Onsager's lower bound for Xe³⁹⁺

Xe³⁹⁺ (phosphorus-like xenon) has 15 electrons and a fixed nucleus, with H = Σᵢ(−½∇ᵢ² − 54/rᵢ) + W (continuum, nonrelativistic, atomic units), where W sums 1/rᵢⱼ over 105 pairs. Bound its lowest energy E by replacing W with a one-electron potential.

Bounds are rounded outwards (lower ones down, upper ones up). Gaps and percentages come from the printed numbers.

The Hartree–Fock determinant [Ne] 3s² 3p³ ⁴S° gives E ≤ −5924.5. Its repulsion, 681.1, is a spherical Hartree energy of 785.8 less X = 104.7 for exchange and self-interaction. Dropping W leaves hydrogenic shells with 2, 8 and 5 electrons, so E ≥ −54²(2/2 + 8/8 + 5/18) = −6642.0.

Smear each electron into a unit cloud ∝ exp(−|x − xᵢ|²/s²). By Newton's theorem two clouds repel by at most 1/rᵢⱼ, and the 15 clouds minus any screening charge σ have positive Coulomb energy, a square that we drop. If σ is a sum of Gaussians with charges q and radii a,

W ≥ Σᵢu(rᵢ) − D,  u(r) = Σq erf(r/√(a² + s²))/r − 1/(√(2π)s),  D = ΣΣqq′/√(π(a² + a′²)).

The electrons are now independent, so E is at least the sum of the 15 lowest levels of −½∇² − 54/r + u, less D. One Gaussian, with q = 13.6, a = 0.11 and s = 0.046, makes u = 13.6 erf(r/√0.014216)/r − 1/(0.046√(2π)) and D = 13.6²/(0.11√(2π)) ≤ 670.81. Sturm counts bound the levels from below, per electron: 1s² −1340.93, 2s² −275.15, 2p⁶ −268.09, 3s² −114.41, 3p³ −110.95, so E ≥ −5402.37 − 670.81 ≥ −6073.2.

Mean radii run from 0.028 to 0.29, so let each electron take, at each r, the allowed s that makes u largest. Each row refits the parameters (the first four rows start from the later ones), and its gap is measured from −5924.5.

Gaussians in σ | total charge | allowed widths | E ≥ | gap | gap/X | seconds
1 | 13.6 | 0.046 | −6073.2 | 148.7 | 1.42 | 0.8
3 | 15.1 | 0.044 | −6060.8 | 136.3 | 1.30 | 0.6
3 | 14.96 | 0.033, 0.086 | −6032.7 | 108.2 | 1.03 | 0.8
3 | 15 | 0.025, 0.046, 0.11 | −6023.6 | 99.1 | 0.947 | 0.7
1 | 12.6 | all | −6039.5 | 115.0 | 1.10 | 0.5
2 | 14.5 | all | −6018.1 | 93.6 | 0.894 | 0.6
3 | 14.9 | all | −6015.7 | 91.2 | 0.871 | 2

Of the first row's gap, more Gaussians alone remove 8.3%, free widths alone 23%, and both 39%.

With the single width 0.044, (q, a) = (1.3, 0.047), (7.1, 0.086), (6.7, 0.23) gives D ≤ 692.79 and, per electron, the lower bounds 1s² −1333.72, 2s² −274.79, 2p⁶ −266.87, 3s² −111.97, 3p³ −108.59, so E ≥ −5367.95 − 692.79 ≥ −6060.8.

The last row's (q, a) = (1.8, 0.028), (6.7, 0.085), (6.4, 0.24) gives D ≤ 720.84 (the unrounded sum of self-energies near 46.2, 211, 68.1 and cross terms near 152, 53.8, 190). At a few radii, with one term for each Gaussian and the smeared electron's self-energy last, adding the terms as rounded:

r | best s | u(r) | screened charge 54 − ru
0.02 | 0.021 | 52 + 85 + 30 − 19 = 148 | 51.0
0.05 | 0.030 | 32.9 + 76.0 + 29.4 − 13.3 = 125.0 | 47.8
0.1 | 0.048 | 17.8 + 57.1 + 27.9 − 8.3 = 94.5 | 44.6
0.2 | 0.090 | 9.0 + 32.8 + 23.4 − 4.4 = 60.8 | 41.8
0.5 | 0.23 | 3.59 + 13.35 + 12.37 − 1.73 = 27.58 | 40.2

Its lowest levels, beside those of the bare nucleus:

subshell | electrons | −54²/2n² | level ≥ | running sum
1s | 2 | −1458 | −1316.33 | −2632.66
2s | 2 | −365 | −273.02 | −3178.70
2p | 6 | −365 | −264.39 | −4765.04
3s | 2 | −162 | −107.92 | −4980.88
3p | 3 | −162 | −104.64 | −5294.80

So E ≥ −5294.80 − 720.84 ≥ −6015.7, and the gap of 91.2 is 1.5% of the upper bound's size and 13% of the repulsion. Deleting each Gaussian in turn, without refitting, costs 42, 215 and 69.

Evaluating each step in the determinant splits the gap (uncertified):

source | first row | last row
smearing | 72.9 | 42.0
square: clouds about their mean | 62.1 | 48.4
square: that mean minus σ | 11.8 | 0.1
the rest: orbital relaxation, mesh and rounding | 1.9 | 0.7

The hole energy, u minus the potential of σ, stands in for exchange. Per electron:

orbital | ⟨r⟩ | s there | exchange | hole energy | ratio
1s | 0.028 | 0.023 | −18.6 | −28.0 | 1.5
2s | 0.12 | 0.055 | −6.84 | −12.0 | 1.8
2p | 0.10 | 0.048 | −6.72 | −13.6 | 2.0
3s | 0.29 | 0.13 | −2.57 | −5.42 | 2.1
3p | 0.27 | 0.12 | −2.78 | −5.79 | 2.1

Summed over the determinant's electrons, hole energies overshoot exchange by 19, 52 and 15 in shells n = 1, 2 and 3. The gap is 89% of the 3p orbital's binding energy, 103.